The spin of six strongly repelling electrons on a seven-site cluster with 15 bonds

The seven sites have one orbital each, and the 15 bonds are 1–2–…–7, 1–3, 1–4, 1–7, 2–7, 3–6, 3–7, 4–6, 4–7 and 5–7. The Hamiltonian is H = −t Σ hᵢⱼ + U Σ nᵢ↑nᵢ↓, where hᵢⱼ = Σσ (c†ᵢσ cⱼσ + h.c.) hops along a bond. Here t = −1, so energies are in units of |t|.

This finite Hubbard model holds six electrons, and E(S) is its lowest energy with total spin S. Which spin does the ground state have at large U, and from which U on can that be proved?

Each U that suffices for the proof is rounded up, as are bounds marked ≤, and any U up to which a trial state wins is rounded down. Ratios and percentages come from the printed numbers.

The one-electron levels are −1.80194, −1.65975, −1.44188, −0.44504, −0.37349, 1.24698 and 4.47512. The fully polarized state fills the lowest six, for an energy of −4.4751 at any U. There is one hole, and the product of the matrix elements −t is positive around every loop, so Nagaoka's theorem puts that state among the lowest at U = ∞. Let T be the hopping, P project on states with no doubly occupied site, and Q = 1 − P. At U = ∞ only PTP is left.

S | multiplets in P | in Q | lowest of T | lowest of PTP
0 | 35 | 455 | −9.8071 | −3.6958
1 | 63 | 525 | −8.8103 | −4.0539
2 | 35 | 105 | −7.5240 | −4.2991
3 | 7 | 0 | −4.4751 | −4.4751

The septet wins at U = ∞, and since that state feels no repulsion, its energy E* ≈ −4.4751 is an upper bound at every U. For another spin, let γ be the height of PTP above E*, and κ the depth of T below E*, so that Q(H − E*)Q ≥ U − κ. With B = QTP, the Schur complement shows that this spin lies above E* once U > κ + ‖B(PTP − E*)⁻¹B†‖, and more crudely once U > κ + ‖B‖²/γ. For S = 2 the crude value is about 3.0489 + 18.75/0.1760. Keeping all of QHQ gives the exact U at which the spin passes E*. Each value is rounded up and verified (0.3 s in all), and covers every larger U.

S | κ | γ | ‖B‖² | U that suffices: crude | with the resolvent | with all of QHQ
0 | 5.3320 | 0.7793 | 28.43 | 41.9 | 24.1 | 17.4
1 | 4.3352 | 0.4212 | 25.32 | 64.5 | 26.7 | 21
2 | 3.0489 | 0.1760 | 18.75 | 110 | 29 | 24.6

So the ground state is a septet for every U ≥ 24.6. The crude test asks for 4.5 times that, and the resolvent for 1.18 times. Trial states show where full polarization fails. Moving the top electron to the lowest orbital with its spin reversed gains 3.0489, and costs U times the double occupancy Σ⟨nᵢ↑⟩⟨nᵢ↓⟩ = 2×0.6969×0.0538 + 2×0.6495×0.1746 + 2×0.7665×0.2716 ≈ 0.718. A Gutzwiller factor g on the doubly occupied amplitudes trades one for the other.

g | ⟨T⟩ − E* ≤ | double occupancy ≤ | beats E* for U <
1 | −3.0489 | 0.71816 | 4.24
0.7 | −2.8734 | 0.55528 | 5.17
0.5 | −2.3794 | 0.38914 | 6.11
0.3 | −1.3015 | 0.18655 | 6.97
0.2 | −0.5028 | 0.09250 | 5.43
0.1 | 0.4137 | 0.02485 | never

The best state with one reversed spin beats E* up to U = 24.5. The threshold for full polarization therefore lies between 24.5 and 24.6. The table's best Gutzwiller state gets to 28% of the latter. Uncertified values of E(S) − E*, for the spins that depend on U, are:

U | S = 0 | S = 1 | S = 2
1 | −4.142 | −3.301 | −2.378
2 | −3.227 | −2.566 | −1.820
5 | −1.607 | −1.244 | −0.829
10 | −0.548 | −0.447 | −0.280
20 | 0.102 | −0.020 | −0.040
50 | 0.509 | 0.244 | 0.089
100 | 0.644 | 0.332 | 0.133

Other electron numbers N < 7 go the same way.

N | E* | other S | κ | γ | ‖B‖² | U with the resolvent | with all of QHQ
2 | −3.4617 (S = 1) | 0 | 0.1422 | 0.2753 | 18.57 | 4.55 | 0.94
3 | −4.9036 (S = 3/2) | 1/2 | 0.3600 | 0.3489 | 20.61 | 6.04 | 2.09
4 | −5.3486 (S = 2) | 0 | 1.5748 | 0.2807 | 26.41 | 18.4 | 13.8
4 | the same | 1 | 1.3569 | 0.0177 | 21.19 | 170 | 166
5 | −5.7221 (S = 5/2) | 1/2 | 2.6432 | 0.3119 | 26.43 | 21.5 | 16.6
5 | the same | 3/2 | 1.4285 | 0.1715 | 21.21 | 20.7 | 16.8